Handy–Bessis bounds for a linear rotor in the potential −10 cos²θ − 25 cos⁶θ, with M = 2

A linear rigid rotor at an angle θ to a field has H = J² + V, with V = −10 cos²θ − 25 cos⁶θ, in units of its rotational constant. Its angular momentum about the field is M = 2, and J is not truncated. Bound the lowest level of this sector, E₀.

Bounds, including derived ones, are rounded outwards (lower ones down, upper ones up). Widths and widening factors come from the printed numbers, and keep two significant digits.

Let z = cos θ, with a prime for d/dz. The lowest state has no node, so μₜ = ∫zᵗ Gψ dz, with G = (1 − z²), are the moments of a positive measure. For a test function Gh, (H − E)Gh = GR with
  R = (z² − 1)h″ + 6zh′ + (−25z⁶ − 10z² + 6 − E)h.
At E = E₀, ∫GRψ dz = 0. Taking h = zᵗ for even t gives
  −25μₜ₊₆ − 10μₜ₊₂ + [(t + 2)(t + 3) − E]μₜ − t(t − 1)μₜ₋₂ = 0
With μ₀ = 1, in terms of E, μ₂ and μ₄,
  μ₆ = 0.24 − 0.04E − 0.4μ₂
  μ₈ = −0.08 + 0.8μ₂ − 0.04Eμ₂ − 0.4μ₄
  μ₁₀ = −0.096 + 0.016E − 0.32μ₂ + 1.68μ₄ − 0.04Eμ₄
  μ₁₂ = (452 − 78E + E² − 920μ₂ + 20Eμ₂ − 650μ₄)/625
  μ₁₄ = (−532 + 54E + 2840μ₂ − 130Eμ₂ + E²μ₂ − 1520μ₄ + 20Eμ₄)/625

Their Hankel matrix must be positive, also when weighted by 1 − z². For instance,
  μ₂μ₆ − μ₄² = 0.24μ₂ − 0.04Eμ₂ − 0.4μ₂² − μ₄² ≥ 0
  μ₄μ₈ − μ₆² = (−36 + 12E − E² + 120μ₂ − 20Eμ₂ − 50μ₄ − 100μ₂² + 500μ₂μ₄ − 25Eμ₂μ₄ − 250μ₄²)/625 ≥ 0
Where that fails, some h has R > 0, which the integral above forbids at E₀. At E = 2.3,
  h = z⁸ − 0.4z⁶ + 0.5z⁴ + 0.27z² + 0.18
  h′ = 8z⁷ − 2.4z⁵ + 2z³ + 0.54z
  h″ = 56z⁶ − 12z⁴ + 6z² + 0.54
  R = −25z¹⁴ + 10z¹² − 22.5z¹⁰ + 104.95z⁸ − 93.38z⁶ + 29.15z⁴ − 3.021z² + 0.126
R is positive for −1 < z < 1, with minimum 0.027 at z ≈ ±0.278. As h > 0 too, the local energy E + R/h exceeds E, and E₀ > 2.3 (Barta).
At E = 2.68,
  h = z¹⁰ − 0.6z⁸ + 0.8z⁶ + 0.38z⁴ + 0.48z² + 0.29
  h′ = 10z⁹ − 4.8z⁷ + 4.8z⁵ + 1.52z³ + 0.96z
  h″ = 90z⁸ − 33.6z⁶ + 24z⁴ + 4.56z² + 0.96
  R = −25z¹⁶ + 15z¹⁴ − 30z¹² + 149.82z¹⁰ − 174.392z⁸ + 78.006z⁶ − 13.8584z⁴ + 0.8536z² + 0.0028
R is positive for −1 < z < 1, with minimum 0.0028 at z = 0. Also h > 0, so E₀ > 2.68.
At E = 5,
  h = −z² − 1
  h′ = −2z
  h″ = −2
  R = 25z⁸ + 25z⁶ + 10z⁴ − 5z² + 1
R is positive for −1 < z < 1, with minimum 0.57 at z ≈ ±0.387. Here h < 0, so the local energy E + R/h is below E, and E₀ < 5.
At E = 2.8,
  h = −z¹⁰ − z⁶ − 0.8z⁴ − 0.914z² − 0.568
  h′ = −10z⁹ − 6z⁵ − 3.2z³ − 1.828z
  h″ = −90z⁸ − 30z⁴ − 9.6z² − 1.828
  R = 25z¹⁶ + 35z¹² − 133.2z¹⁰ + 122.85z⁸ − 47z⁶ + 7.78z⁴ − 0.4408z² + 0.0104
R is positive for −1 < z < 1, with minimum 0.0025 at z ≈ ±0.206. Here h < 0, so the local energy E + R/h is below E, and E₀ < 2.8.
The table has the best bounds found as more moments are used, each with an exactly checked h. Diagonalization guides the search for E. The interval's width is relative to the first excitation energy in this sector, E₁ − E₀ ≈ 2.11.

moments up to | largest parity block | E₀ | width | seconds
z⁶ | 2 | [−29.1, 6.1] | 17 | 0.05
z⁸ | 3 | [−18.1, 4.6] | 11 | 0.04
z¹⁰ | 3 | [−5.1, 3.8] | 4.2 | 0.05
z¹² | 4 | [0.8, 3.13] | 1.1 | 0.05
z¹⁴ | 4 | [2.42, 2.87] | 0.21 | 0.05
z¹⁶ | 5 | [2.70, 2.787] | 0.041 | 0.06
z²⁰ | 6 | [2.7612, 2.7634] | 0.0010 | 0.07
z²⁴ | 7 | [2.762588, 2.762625] | 1.8×10⁻⁵ | 0.08
z²⁸ | 8 | [2.76261061, 2.76261109] | 2.3×10⁻⁷ | 0.1

With moments up to z¹⁶: leaving out the matrix weighted by 1 − z² widens the interval to [−119.3, 2.787], by a factor of 1400.

E₀ is concave in the coefficient of z² in V, with slope ⟨z²⟩. The same method gives E₀ ≥ 2.6055663 at −10.5 and E₀ ≥ 2.9160494 at −9.5. The chords to E₀ ≤ 2.76261109 at −10 put ⟨z²⟩ in [0.3068, 0.3141], and diagonalization gives 0.3105.

Perturbation theory about the free rotor multiplies its lowest state by 1 + h₁ + h₂ + …, with
  h₁ = (390z² + 125z⁴ + 150z⁶)/396
  h₂ = (5152120800z² + 8599093300z⁴ + 5394532500z⁶ + 5668653375z⁸ + 1496394900z¹⁰ + 743242500z¹²)/16011227232
Its partial sums, of the terms as rounded, compare with the best bounds on E₀ as follows.

order | energy term | sum | (sum − nearer bound)/(E₁ − E₀)
0 and 1 | 133/33 ≈ 4.03030 | 4.03030 | 0.60
2 | ≈ −0.64356 | 3.38674 | 0.30
3 | ≈ −0.32880 | 3.05794 | 0.14
4 | ≈ −0.17189 | 2.88605 | 0.059
5 | ≈ −0.08388 | 2.80217 | 0.019
6 | ≈ −0.03573 | 2.76644 | 0.0018

Let E* be the lowest level for M = 3. With test functions (1 − z²)^(3/2) h,
  R = (z² − 1)h″ + 8zh′ + (−25z⁶ − 10z² + 12 − E)h
  −25μₜ₊₆ − 10μₜ₊₂ + [(t + 3)(t + 4) − E]μₜ − t(t − 1)μₜ₋₂ = 0
  μ₆ = 0.48 − 0.04E − 0.4μ₂
  μ₈ = −0.08 + 1.2μ₂ − 0.04Eμ₂ − 0.4μ₄
  μ₁₀ = −0.192 + 0.016E − 0.32μ₂ + 2.24μ₄ − 0.04Eμ₄
At E = 10.1,
  h = z⁸ + 0.5z⁴ + 0.54z² + 0.59
  h′ = 8z⁷ + 2z³ + 1.08z
  h″ = 56z⁶ + 6z² + 1.08
  R = −25z¹⁴ − 22.5z¹⁰ + 108.4z⁸ − 75.75z⁶ + 17.55z⁴ − 1.154z² + 0.041
R is positive for −1 < z < 1, with minimum 0.018 at z ≈ ±0.212. Also h > 0, so E* > 10.1.
At E = 10.33,
  h = −z⁶ − 0.5z⁴ − 0.9z² − 1.05
  h′ = −6z⁵ − 2z³ − 1.8z
  h″ = −30z⁴ − 6z² − 1.8
  R = 25z¹² + 12.5z¹⁰ + 32.5z⁸ − 48.42z⁶ + 16.165z⁴ − 1.203z² + 0.0465
R is positive for −1 < z < 1, with minimum 0.021 at z ≈ ±0.216. Here h < 0, so the local energy E + R/h is below E, and E* < 10.33.
Moments up to z²⁸ put E* in [10.21957947, 10.21957953], and E* − E₀ in [7.45696838, 7.45696892].